Is there a gap in a qutrit chain with the moves 102 ↔ 220 and 110 ↔ 120?

Each site of an infinite chain has the states |0⟩, |1⟩, |2⟩, and H = Σhᵢ, where hᵢ acts on 3 consecutive sites as P₁ + P₂, with orthogonal projectors on
P₁: |102⟩ − 3|220⟩
P₂: 3|110⟩ − 2|120⟩
Bound Δ, the infimum of the positive spectrum over all finite defects and domain walls between zero-energy states.

All bounds are rounded outwards (lower ones down, upper ones up). The percentage after “at least” comes from the printed bounds, and is rounded down.

The moves conserve the count N(1) + N(2). Up to period 3, the repeating patterns on which no term acts are 0, 1, 2, 01, 02, 12, 001, 002, 112 and 122.

Upper bounds. H maps a finite defect in such patterns only to other shapes and positions of it, and any positive level among these is at least Δ (z is the Bloch phase per step, tried at ±1). A search of thousands of defects for low levels gave these examples:
- …111 000… and …111 2 000… form a closed class, which stays in place. On it 13H = [[9,−6], [−6,4]]. Here there is 1 zero mode, and the next level is 1.
- …111 0 222…, …111 20 222… and …111 220 222… form a closed class, which stays in place. On it 130H = [[103,−60,−39], [−60,40,0], [−39,0,117]]. Here there is 1 zero mode, and the next level is (130 − 3√130)/130 ≤ 0.7369.
- …1010 2 2020… only hops, in steps of 2. On it 10H = 10 − 3z − 3z⁻¹. At z = 1 this is 2/5.

On 4 sites, h₁+h₂ splits the strings on which it acts into connected classes:
0102 0220 (and 9 more with this spectrum): [[1,−3], [−3,9]]/10, eigenvalues 0, 1
1102 1202 1220: [[103,−60,−39], [−60,40,0], [−39,0,117]]/130, characteristic polynomial x(130x² − 260x + 121), eigenvalues 0, 0.737, 1.26

On 5 sites, h₁+h₂+h₃ has these classes:
00102 00220 (and 39 more with this spectrum): [[1,−3], [−3,9]]/10, eigenvalues 0, 1
01102 01202 01220 (and 5 more with this spectrum): [[103,−60,−39], [−60,40,0], [−39,0,117]]/130, characteristic polynomial x(130x² − 260x + 121), eigenvalues 0, 0.737, 1.26
10102 10220 22020: [[1,−3,0], [−3,10,−3], [0,−3,9]]/10, eigenvalues 0, 7/10, 13/10

Lower bounds. Let εₘ be the least nonzero level of m consecutive terms with open ends. Terms more than 2 apart commute, so their products are ≥ 0, and ‖h‖ ≤ 1. Squaring the block and adding its translates, as Knabe did, then gives Δ ≥ (mεₘ − 2²)/(m − 2), which no length below makes positive. A semidefinite program also finds a γ for which H² − γH splits into positive m-term pieces and positive distant products, so Δ ≥ γ.
m | largest matrix | εₘ ≥ | in the class of | unknowns in the program | γ | seconds
3 | 3 | 7/10 | 10102 | 13 | 0.399999 | 0.1
4 | 5 | 7/10 | 010102 | – | not run | 0.02
5 | 6 | 0.5757 | 1010102 | – | not run | 0.04
6 | 9 | 0.5757 | 01010102 | – | not run | 0.2

A short certificate, checked exactly, is M = {h₂,h₃} + {h₁,h₃} + ΣᵢΣ_P aᵢ(P) Pᵢ ≥ 0, where h = ΣP:
projector | a₁, a₂, a₃ | 1 − Σa
P₁ | 3/10, 0, 3/10 | 2/5
P₂ | 1/4, 1/3, 1/60 | 2/5
The anticommutators have total weight 1 at each distance up to 2, as in H², and farther terms commute and have products ≥ 0. So the translates of M add up to at most H² − (2/5)H, and Δ ≥ 2/5. On each class of connected states on which a term acts, M is
00102 00220 (and 12 more with this spectrum): [[3,−9], [−9,27]]/100, eigenvalues 0, 3/10
00110 00120 (and 8 more with this spectrum): [[9,−6], [−6,4]]/780, eigenvalues 0, 1/60
01020 02200 (and 5 more with this spectrum): [[0,0], [0,0]], eigenvalues 0 (×2)
01100 01200 (and 5 more with this spectrum): [[9,−6], [−6,4]]/39, eigenvalues 0, 1/3
01102 01202 01220 (and 2 more with this spectrum): [[1557,−780,−1161], [−780,400,540], [−1161,540,1053]]/3900, characteristic polynomial x(25350x² − 19565x + 726), eigenvalues 0, 0.0391, 0.733
10102 10220 22020: [[3,−12,9], [−12,48,−36], [9,−36,27]]/100, eigenvalues 0 (×2), 39/50
11000 12000 (and 5 more with this spectrum): [[9,−6], [−6,4]]/52, eigenvalues 0, 1/4
11020 12020 12200 (and 2 more with this spectrum): [[9,−6,0], [−6,4,0], [0,0,0]]/52, eigenvalues 0 (×2), 1/4

The certificate meets the last defect's level, so Δ = 2/5 exactly. The level ε₆ exceeds Δ by at least 43%.